Blume–Capel model on the square bilayer, with J₁, J₁′, J₂′ and D

The infinite square bilayer consists of the integer points (x, y, z) with z = 0 or 1, with metric R² = x² + y² + z². Each site has a spin S = 0 or ±1, and H = Σ J SᵢSⱼ + Σ D Sᵢ², counting each pair once, with couplings labelled by symmetry class.

class | R² | example | pairs per site
1 | 1 | (0,0,0) to (1,0,0), Δz = 0 | 2
1′ | 1 | (0,0,0) to (0,0,1), Δz = ±1 | 1/2
2′ | 2 | (0,0,0) to (1,1,0), Δz = 0 | 2

Bound the ground-state energy per site, E₀, for (J₁, J₁′, J₂′, D) = (2, −1, −1, 3), (3, 1, 1, 1), (3, −2, 3, 1) and (3, 2, 2, 1).

With spatial averages Q = ⟨S²⟩ and C = ⟨SᵢSⱼ⟩, the energy per site is E = 2J₁C₁ + (1/2)J₁′C₁′ + 2J₂′C₂′ + DQ. An inequality that holds in every state of a small cluster can be averaged over all the cluster's symmetry images. That makes it a linear constraint on these moments in any configuration, periodic or not. Below, a, b, c, … are the values on a cluster's sites, in order, and brackets give the classes of their pairs. Each step adds a constraint that the last optimum violates, and minimizes E again. The steps were picked from a wider search, with the final certificate known.

For (2, −1, −1, 3), E = 3Q + 4C₁ − (1/2)C₁′ − 2C₂′. Term by term, E ≥ −13/2 at the moments (Q, C₁, C₁′, C₂′) = (0, −1, 1, 1).
On the pair a (0,0,0), b (1,1,0) [in class 2′], the integer N = b−a has ⟨N⟩ = 0 and ⟨N²⟩ = 2Q − 2C₂′, so N(N−1) ≥ 0 gives L₁ = Q − C₂′ ≥ 0. It was −1 at the last optimum; now linear programming gives E ≥ −9/2 at (0, −1, 1, 0).
On (0,0,0), (0,0,1) [in class 1′], (a−b)(a−b−1) ≥ 0 gives L₂ = Q − C₁′ ≥ 0. It was −1; now E ≥ −4 at (0, −1, 0, 0).
On (0,0,0), (1,0,0) [in class 1], a² + b² + 2ab ≥ 0 in all 3² states, so L₃ = Q + C₁ ≥ 0. It was −1; now E ≥ −7/2 at (1, −1, 1, 1).
The certificate is E + 7/2 = 2L₁ + (1/2)L₂ + (1/2)L₃ + (7/2)(1 + C₁), in which no term is negative. From above, a search of periodic cells suggests S = −1 where x + y ≡ 0 mod 2; otherwise S = +1 (4-site cell). Per cell SᵢSⱼ sums to −8 over 8, 2 over 2 and 8 over 8 pairs, which matches the optimum, so E₀ = −7/2.
Relative to the ordering energy (a uniformly random configuration’s energy minus this one’s), 2 + 7/2 = 11/2, the gap went 55%, 18%, 9.1%, 0, and dropping one constraint reopens it to 9.1% (L₃). Dropping just L₁ or L₂ costs nothing. For general couplings the multipliers are −2J₂′ on L₁, −J₁′/2 on L₂, (J₁′ + 4J₂′ + 2D)/2 on L₃ and (4J₁ − J₁′ − 4J₂′ − 2D)/2 on (1 + C₁). Varying J₁′ alone, the proof holds for −2 ≤ J₁′ ≤ 0. Above 0 the structure is beaten by S = −1 where x + y + z ≡ 0 mod 2; otherwise S = +1 (4-site cell), with moments (1, −1, −1, 1).

For (3, 1, 1, 1), E = Q + 6C₁ + (1/2)C₁′ + 2C₂′. With L₁ to L₃, E ≥ −15/2 at (1, −1, −1, −1).
On the right triangle a (0,0,0), b (1,0,0), c (0,1,0) [ab, ac in class 1; bc in 2′], ab + ac + bc ≥ −1 in all 3³ states, so L₄ = 1 + 2C₁ + C₂′ ≥ 0. It was −2; now E ≥ −7/2 at (1, −1, −1, 1).
The certificate is E + 7/2 = L₁ + 3L₄ + (1/2)(1 + C₁′). Take S = −1 where x + y + z ≡ 0 mod 2; otherwise S = +1 (4-site cell). Per cell SᵢSⱼ sums to −8 over 8, −2 over 2 and 8 over 8 pairs, which matches the optimum, so E₀ = −7/2.
Relative to the ordering energy, 2/3 + 7/2 = 25/6, the gap went 96%, 0, and dropping one constraint reopens it to 96% (L₄). Dropping just L₁ costs nothing. The simpler choice of S = 0 everywhere has moments (0, 0, 0, 0), so the certificate's nonzero terms are L₄ = 1 and 1 + C₁′ = 1, and it lies 3·1 + (1/2)·1 = 7/2 above the lower bound.

For (3, −2, 3, 1), E = Q + 6C₁ − C₁′ + 6C₂′. With L₁ to L₄, E ≥ −6 at (0, 0, 0, −1).
The certificate is E + 6 = L₂ + 3L₄ + 3(1 + C₂′). Take S = −1 where y ≡ 0 mod 2; otherwise S = +1 (4-site cell). Per cell SᵢSⱼ sums to 0 over 8, 2 over 2 and −8 over 8 pairs, and the moments are (1, 0, 1, −1), so E₀ = −6.
Relative to the ordering energy, 2/3 + 6 = 20/3, dropping one constraint reopens the gap to 15% (L₂) or 90% (L₄). The simpler choice of S = 0 everywhere has moments (0, 0, 0, 0), so the certificate's nonzero terms are L₄ = 1 and 1 + C₂′ = 1, and it lies 3·1 + 3·1 = 6 above the lower bound.

For (3, 2, 2, 1), E = Q + 6C₁ + C₁′ + 4C₂′. With L₁ to L₄, E ≥ −5 at (0, 0, −1, −1).
On the sites of L₁, a² + b² + 2ab ≥ 0 in all 3² states, so L₅ = Q + C₂′ ≥ 0. It was −1; now E ≥ −4 at (1/3, −1/3, −1, −1/3).
The certificate is E + 4 = 3L₄ + L₅ + (1 + C₁′). Take S = −1 where y + z ≡ 0 mod 2; otherwise S = +1 (4-site cell). Per cell SᵢSⱼ sums to 0 over 8, −2 over 2 and −8 over 8 pairs, and the moments are (1, 0, −1, −1), so E₀ = −4.
Relative to the ordering energy, 2/3 + 4 = 14/3, the gap went 21%, 0, and dropping one constraint reopens it to 129% (L₄) or 21% (L₅). The simpler choice of S = 0 everywhere has moments (0, 0, 0, 0), so the certificate's nonzero terms are L₄ = 1 and 1 + C₁′ = 1, and it lies 3·1 + 1 = 4 above the lower bound.

The searches whose results were kept took 0.3 s.